Cutting planes from counting electrons and coupling spins: 6 electrons in 6 orbitals of methoxyamine with its C–O bond stretched to 3.00 Å

Methoxyamine (CH₅NO, SMILES CON), with its C–O bond stretched from 1.41 to 3.00 Å. Bond lengths in Å: O–N 1.43; C–H4 1.09. We keep 6 electrons in 6 localized RHF/def2-SVP orbitals, and freeze the other 20. Filled in the mean field: 1 = σ(O–N), 2 = σ(C–H4), 3 = σ(C–O). Empty: 4 = σ*(C–O), 5 = σ*(O–N), 6 = σ*(C–H4).

H = Σ h_pq E_pq + ½ Σ (pq|rs)(E_pq E_rs − δ_qr E_ps), where E_pq = a_p†a_q + b_p†b_q, and a and b annihilate up and down electrons. Our bounds are for this finite model, defined by these rounded integrals, with h_pq = h_qp, (pq|rs) = (qp|rs) = (rs|pq) and all others zero. Repulsion integrals under 5 were replaced by their mean field. All energies are in millihartree.
h11 = −2776, h22 = −2225, h33 = −2204, h44 = −1968, h55 = −1874, h66 = −1332, h13 = −25, h15 = −284, h23 = −22, h24 = −31, h26 = −102, h34 = 223, h35 = −16, h36 = 8, h45 = 15, h46 = −90, h56 = −1
(11|11) = 770, (11|22) = 146, (11|33) = 451, (11|44) = 317, (11|55) = 707, (11|66) = 146, (22|22) = 708, (22|33) = 252, (22|44) = 386, (22|55) = 145, (22|66) = 636, (33|33) = 490, (33|44) = 395, (33|55) = 441, (33|66) = 246, (44|44) = 451, (44|55) = 316, (44|66) = 376, (55|55) = 705, (55|66) = 145, (66|66) = 627
(13|13) = 25, (14|14) = 9, (15|15) = 207, (23|23) = 11, (24|24) = 27, (26|26) = 152, (34|34) = 178, (35|35) = 18, (36|36) = 9, (45|45) = 11, (46|46) = 21
(11|15) = 35, (11|23) = 7, (11|24) = 6, (11|26) = 11, (11|34) = −176, (11|35) = 8, (11|36) = −17, (11|46) = 16, (22|15) = 14, (22|23) = −11, (22|24) = −7, (22|26) = 8, (22|34) = 127, (22|36) = 26, (22|46) = −7, (33|13) = 9, (33|15) = 120, (33|23) = 11, (33|24) = 12, (33|26) = 35, (33|34) = −123, (33|36) = −12, (33|46) = 14, (44|13) = 6, (44|15) = 58, (44|23) = 10, (44|24) = 9, (44|26) = 84, (44|34) = 30, (55|15) = 18, (55|23) = 7, (55|24) = 6, (55|26) = 11, (55|34) = −173, (55|35) = 7, (55|36) = −17, (55|46) = 17, (66|15) = 13, (66|23) = −11, (66|24) = −5, (66|26) = −13, (66|34) = 122, (66|36) = 24, (66|46) = −9
(13|14) = −13, (13|35) = 18, (13|45) = −15, (14|35) = −12, (14|45) = 8, (15|34) = −75, (15|36) = −6, (23|24) = 16, (23|26) = 13, (23|46) = 11, (24|26) = 5, (24|36) = 9, (24|46) = 20, (26|34) = 39, (26|36) = −8, (34|36) = 14, (34|46) = −11, (35|45) = −12, (36|46) = 10

How far can a lower bound on the energy E of the lowest singlet be raised by linear inequalities that can be derived by hand, with no new matrix conditions? The variational 2-RDM (two-electron reduced density matrix) lower bound, or bootstrap, is a semidefinite program. Its unknowns are the one- and two-body moments (expectation values), and it minimizes ⟨H⟩ under conditions that the true state meets. The moments that it finds, the minimizer, need not be those of any state. They can be taken real, and averaged over spin rotations. We start with the sum rules ⟨N⟩ = 6, ⟨E_pq N⟩ = 6⟨E_pq⟩ and ⟨S²⟩ = 0, and with ⟨O†O⟩ ≥ 0 for every O that removes two electrons (the P condition), adds two (Q) or moves one (G). At each step we try several further conditions, and keep the cheapest that gains at least two thirds as much as the best.

For orbital 1, say, n1 = E11, m1 = 2 − n1, S1 is its spin, and z1, s1 and d1 project on zero, single and double occupation. A configuration lists the number of electrons in each orbital. The upper bound comes from a truncated configuration-interaction (CI) trial state, here multireference CISD (up to two electrons moved from 222000, 220200 or 221100), at −9250.692. Its main configurations, with their weights rounded down, are 222000 75.9%, 220200 15.6%, 221100 5.0%, 022020 0.97%, 202002 0.57%, 121110 0.49%. We build several such states with the help of full CI, which is affordable here, and pick one with a small error. Full CI also guides the search, by showing how much is left to gain. Numbers are computed in floating point unless they are called proved. Proved bounds are rounded outwards. Unproved energies and gains can be off by 1 in their last digit, as we round them so that they add up. Working uses the printed numbers, an expectation value given without working uses the unrounded moments, and a 0 may be a small number rounded.

Step 1. P, Q and G give −9257.330, which leaves a gap of 6.638. We show a few of the moments, rounded, in units of 10⁻⁴. We mostly pick ones that differ a lot from the trial state's, or that a test below depends on.
moment | meaning | trial state | minimizer
d5 | σ*(O–N) doubly occupied | 126 | 162
z2 | σ(C–H4) empty | 76 | 104
m2n4 | holes in σ(C–H4) times electrons in σ*(C–O) | 101 | 361
m3n5 | holes in σ(C–O) times electrons in σ*(O–N) | 170 | 475
S1·S2 | spin correlation of σ(O–N) and σ(C–H4) | 0 | 19
S4·S5 | spin correlation of σ*(C–O) and σ*(O–N) | −31 | −43
E51² | a pair from σ(O–N) to σ*(O–N) | −2200 | −2384
Against the trial state, the minimizer changes the terms of H that move no electrons by −0.02. Among the others, it saves most on moving a pair from σ(O–N) to σ*(O–N) (−3.81), then two electrons from σ(O–N) and σ(C–O) to σ*(C–O) and σ*(O–N) (−3.75), then a pair from σ(C–H4) to σ*(C–H4) (−2.91).
With K = n4 + n5 + n6 electrons excited, ⟨K(K − 1)⟩/⟨K⟩ would be 1 for double excitations alone. It is 0.96 in the trial state and 1.16 in the minimizer, whose excitations come in larger bunches.

To find the numbered tests, we scan thousands of simple inequalities at the minimizer, and pick a few that it breaks, favouring short ones with a large estimated gain.

(1) The spin of σ(O–N) can couple to σ(C–H4) only while that holds one electron, and S1·S2 is −¾ in a singlet and ¼ in a triplet. So S1·S2 ≤ ¼ s2.
⟨¼ s2 − S1·S2⟩ = ¼(40) − 19 = −9, which is impossible. The trial state gives 8.3. Mixing in 9/17.3 ≈ 52% of the trial state would repair it, so alone it can close at most that much of the gap.

(2) The spin of σ*(O–N) can't pair fully with σ(O–N) and σ*(C–O) at once. They have spin j ≤ 1, and its product with a spin ½ is at least −(j + 1)/2. So S5·(S1 + S4) ≥ −s5.
⟨s5 + S1·S5 + S4·S5⟩ = 59 + (−28) + (−43) = −12, which is impossible. The trial state gives 5.6. So alone it can close at most 12/17.6 ≈ 68% of the gap.

(3) An odd number of electrons in σ(O–N), σ(C–O) and σ*(O–N) leaves a net spin. With Y = m1 + m3 − n5 − 1 and T = S1 + S3 + S5, Y + 2Tz is odd, so its square is at least 1, and averaging over rotations gives 3Y² + 4T² ≥ 3.
⟨Y²⟩ = ⟨1 − m1 − m3 + 3 n5 + 2 z1 + 2 z3 + 2 d5 + 2 m1m3 − 2 m1n5 − 2 m3n5⟩ = 10000 − 361 − 3792 + 3(384) + 2(154) + 2(1643) + 2(162) + 2(234) − 2(682) − 2(475) = 9071
⟨T²⟩ = ⟨¾ s1 + ¾ s3 + ¾ s5 + 2 S1·S3 + 2 S1·S5 + 2 S3·S5⟩ = ¾(53) + ¾(505) + ¾(59) + 2(−36) + 2(−28) + 2(20) ≈ 375
⟨3Y² + 4T² − 3⟩ = 3(9071) + 4(375) − 30000 = −1287, which is impossible. The trial state gives 0.1.

A condition's cost is its number of Lagrange multipliers: one for an equation or inequality, and r(r + 1)/2 for each spin block with r rows, which makes 2034 for P, Q and G. Its gain is the rise in the bound when we add it and solve again.
condition | cost | gain
(1) alone | 1 | 0.046
(2) alone | 1 | 0.093
(3) alone | 1 | 0.915
(3) for every choice of orbitals | 20 | 0.915
(1) for every choice of orbitals | 30 | 0.060
(2) for every choice of orbitals | 60 | 0.180
We keep (3) alone, and the gap falls to 5.723.

Step 2.
moment | meaning | trial state | minimizer
z2 | σ(C–H4) empty | 76 | 100
m1n6 | holes in σ(O–N) times electrons in σ*(C–H4) | 1 | 77
m3n5 | holes in σ(C–O) times electrons in σ*(O–N) | 170 | 311
S3·S5 | spin correlation of σ(C–O) and σ*(O–N) | 11 | 29
E41E53 | electrons from σ(O–N) to σ*(C–O) and from σ(C–O) to σ*(O–N) | 270 | 565

(4) W = S2·S3 − 3 S2·S4 vanishes unless σ(C–H4) has an unpaired electron. If only orbital 3 has one too, W ≥ −¾, and if only 4 has, W ≥ −¾. If both have, W is −½ in the quartet and ½ ± ½√13 in the doublets. So, rounding down, W ≥ −(11/8) s2.
⟨(11/8) s2 + S2·S3 − 3 S2·S4⟩ = (11/8)(31) + (−26) − 3(21) ≈ −46, which is impossible. The trial state gives 16.2. So alone it can close at most 46/62.2 ≈ 74% of the gap.

(5) The spin of σ(C–O) can couple to σ*(O–N) only while that holds one electron. So S3·S5 ≤ ¼ s5.
⟨¼ s5 − S3·S5⟩ = ¼(49) − 29 = −16.75, which is impossible. The trial state gives 5.3. So alone it can close at most 16.75/22.05 ≈ 76% of the gap.

(6) The spin of σ(C–H4) can't pair fully with σ(C–O), σ*(O–N) and σ*(C–H4) at once. They have spin j ≤ 3/2. So S2·(S3 + S5 + S6) ≥ −(5/4) s2.
⟨(5/4) s2 + S2·S3 + S2·S5 + S2·S6⟩ = (5/4)(31) + (−26) + (−16) + (−13) = −16.25, which is impossible. The trial state gives 12.4. So alone it can close at most 16.25/28.65 ≈ 57% of the gap.

condition | cost | gain
(4) alone | 1 | 0.107
(5) alone | 1 | 0.137
(6) alone | 1 | 0.076
(2) alone | 1 | 0.026
(4), (5) and (6) | 3 | 0.202
(5) for every choice of orbitals | 30 | 0.196
(2) for every choice of orbitals | 60 | 0.070
(4) for every choice of orbitals | 120 | 0.200
We keep (5) alone, and the gap falls to 5.586.

Step 3. The unit is now 10⁻⁵.
moment | meaning | trial state | minimizer
z2 | σ(C–H4) empty | 759 | 994
m1n5 | holes in σ(O–N) times electrons in σ*(O–N) | 5652 | 6720
m1n6 | holes in σ(O–N) times electrons in σ*(C–H4) | 11 | 817
n5n6 | electrons in σ*(O–N) times electrons in σ*(C–H4) | 11 | 726
E51² | a pair from σ(O–N) to σ*(O–N) | −21999 | −23740

(7) X = n5 − m1, the electrons in σ(O–N) and σ*(O–N) less 2, takes integer values, so X² ≥ X.
⟨X⟩ = ⟨n5 − m1⟩ = 3658 − 3567 = 91
⟨X²⟩ = ⟨m1 + n5 + 2 z1 + 2 d5 − 2 m1n5⟩ = 3567 + 3658 + 2(1561) + 2(1569) − 2(6720) = 45
⟨½X(X − 1)⟩ = ½(45) − ½(91) = −23, which is impossible. The trial state gives 13.7. So alone it can close at most 23/36.7 ≈ 63% of the gap.

(8) W = S2·S3 − S2·S4 vanishes unless σ(C–H4) has an unpaired electron. If only orbital 3 has one too, W ≥ −¾, and if only 4 has, W ≥ −¼. If both have, W is 0 in the quartet and ±½√3 in the doublets. So, rounding down, W ≥ −⅞ s2.
⟨⅞ s2 + S2·S3 − S2·S4⟩ = ⅞(252) + (−200) − 144 = −123.5, which is impossible. The trial state gives 82. So alone it can close at most 123.5/205.5 ≈ 60% of the gap.

(9) The spin of σ*(C–O) can couple to σ(C–H4) only while that holds one electron. So S2·S4 ≤ ¼ s2.
⟨¼ s2 − S2·S4⟩ = ¼(252) − 144 = −81, which is impossible. The trial state gives 40. So alone it can close at most 81/121 ≈ 67% of the gap.

A triangle inequality says that the probabilities of an occupation pattern on three spin orbitals and of its opposite have a nonnegative sum.
condition | cost | gain
(7) alone | 1 | 0.009
(8) alone | 1 | 0.061
(9) alone | 1 | 0.054
(4) alone | 1 | 0.065
(7), (8) and (9) | 3 | 0.069
(7) for every choice of orbitals | 15 | 0.009
(9) for every choice of orbitals | 30 | 0.059
(8) for every choice of orbitals | 120 | 0.065
(4) for every choice of orbitals | 120 | 0.069
all triangle inequalities | 440 | 0.017
We keep (4) alone, and the gap falls to 5.521.

One more scan finds no promising inequality that differs much from the earlier tests, so we stop.

Erdahl's T1 condition is ⟨O†O + OO†⟩ ≥ 0 for any sum O of products of three annihilators. The three-body terms cancel. T2 is like T1, but for products of a creator followed by two annihilators. T2′ extends T2 by letting each of its two squares add its own single annihilators, on any of the same orbitals, to O.
These three additions cost 3, and close 17% of the gap. Leaving out each addition in turn would lose 1.093, 0.095 and 0.065. For comparison, P, Q and G would leave 1.662 with all of T1 at a cost of 2695, or 0.887 with all of T2′ at a cost of 30201. On top of all of T2′, our inequalities would add next to nothing.

For the conditions that we kept, the Lagrange multipliers write H as a constant plus terms with nonnegative expectation values (a sum-of-squares certificate, too long to print). Rounding them and the trial state, checking in exact arithmetic and rounding the result outwards proves −9256.214 ≤ E ≤ −9250.692.
Evaluating the certificate in the trial state shows where the remaining gap is, rounded so as to add up: 0.729 in P, 0.912 in Q, 3.760 in G, 0.063 in (5) and 0.057 in (4). The other condition has under 0.001. Full CI gives −9251.462, so 0.770 of the gap is the trial state's own error.